CH₃ torsion in acetyl iodide: the A–E splitting

The CH₃ group of acetyl iodide (SMILES CC(=O)I) turns about its C–C bond. In cm⁻¹, on 2π-periodic functions,

H = −5.3 d²/dφ² + V, V = 445(1 − cos 3φ)/2 − 5(1 − cos 6φ)/2.

V was fitted to MP2/def2-TZVPP energies along a relaxed scan, and F = 5.3 comes from the reduced moment of inertia; the rounded numbers define H.

H mixes the waves exp(imφ) only within a class of m modulo 3. Let E_A and E_E be the lowest levels for m ≡ 0 and m ≡ 1, and bound δ = E_E − E_A. All claims are about this model, not about experiment.

Bounds, including derived ones, are rounded outwards (lower ones down, upper ones up). Widths, ratios and the difference of two Ritz values come from the printed numbers.

With c = cos 3φ, V = 217.5 − 222.5c + 5c² ≥ 0. The positive function exp(bc) has local energy Hψ/ψ = V + 47.7(bc − b²(1 − c²)). At b = 1.37 that is 127.9719 − 157.151c + 94.52813c², least at c = 0.831, so by Barta's inequality both levels are at least 62.65.

In plane waves the diagonal is 5.3m² + 220, and m is coupled to m ± 3 by −111.25 and to m ± 6 by 1.25. For E_E keep the 5 waves m = −5, −2, 1, 4, 7, whose diagonal entries are 352.5, 241.2, 225.3, 304.8, 479.7. The lowest eigenvector of this block is about (0.228, 0.587, 0.679, 0.365, 0.097), and gives E_E ≤ 70.02.

Since V ≥ 0 and E_E ≤ 70.1, on the omitted waves H − E_E is at least the diagonal matrix 5.3m² − 70.1, which is 269.1 at m = −8, 459.9 at m = 10, 571.2 at m = −11 and 825.6 at m = 13, and larger beyond. Eliminating them (a Schur complement) therefore takes at most Σₘ H_am H_mb/(5.3m² − 70.1) from the block, as a matrix in a and b. The corners lose 111.25²/269.1 + 1.25²/571.2 = 45.995 at m = −5 and 111.25²/459.9 + 1.25²/825.6 = 26.913 at m = 7; the off-diagonal entries beside them lose −0.517 and −0.302, and the diagonal loses 0.00581 at m = −2 and 0.00340 at m = 4. With 67.08 subtracted from its diagonal, the lowered block has the positive pivots 239.4, 122.9, 58.55, 30.59, 0.12. So E_E ≥ 67.08.

Keeping more waves of least |m| in each class gives:

waves | E_A | E_E | δ | width/final δ | time
1 | ≤ 220.0 | ≤ 225.4 | no bound | – | 1 ms
3 | [26, 86] | [−82, 89] | [−168, 63] | 40000 | 7 ms
5 | [67.79, 69.46] | [67.08, 70.02] | [−2.4, 2.3] | 810 | 20 ms
7 | [68.436, 68.467] | [68.431, 68.497] | [−0.036, 0.061] | 17 | 30 ms
9 | [68.44362, 68.44386] | [68.44938, 68.45003] | [0.00552, 0.00641] | 0.15 | 40 ms
11 | [68.44366387, 68.44366465] | [68.4494998, 68.4495028] | [0.0058351, 0.0058390] | 0.00067 | 60 ms
13 | [68.443663963, 68.443663965] | [68.449500243, 68.449500250] | [0.005836278, 0.005836287] | 1.5×10⁻⁶ | 90 ms

With 1 wave the omitted floor, 47.7 at |m| = 3, is not above the rounded upper bound 220, so E_A has no Schur bound. Barta's bound misses E_A by 5.8, or 990 times δ, and the Schur bound overtakes it with 5 waves. The two levels' brackets separate with 9 waves. The difference of two Ritz values is no bound: with 7 waves it is 0.030. For acetyl iodide the splitting is 174.96 to 174.97 MHz, 0.00110 of the free rotor's value 5.3 cm⁻¹.

Changing one thing at a time:

change | waves | E_A | δ | lower end/0.005836278
CD₃ (F = 2.71) | 17 | [49.532, 49.533] | [4.017×10⁻⁵, 4.018×10⁻⁵] | 0.00688
CT₃ (F = 1.85) | 19 | [41.130, 41.131] | [1.040×10⁻⁶, 1.041×10⁻⁶] | 0.000178
cos 6φ term dropped | 13 | [69.721, 69.722] | [0.00557157, 0.00557160] | 0.955
coefficient 445 lowered to 380 | 11 | [62.818, 62.819] | [0.01302, 0.01303] | 2.23
coefficient 445 raised to 510 | 13 | [73.659, 73.660] | [0.002743, 0.002744] | 0.470

Without the term in cos 6φ H is Mathieu's operator with q = 445/47.7 ≈ 9.32914. The deep-well formula 286.2·√(2/π)·q^(3/4)·exp(−4√q) gives 0.006026, which is 1.08 times the certified 0.00557157.

Gaps and ratios use the printed bounds unless stated. Intermediate decimals and uncertified values are each rounded from full precision. The final splitting is the row with 13 waves.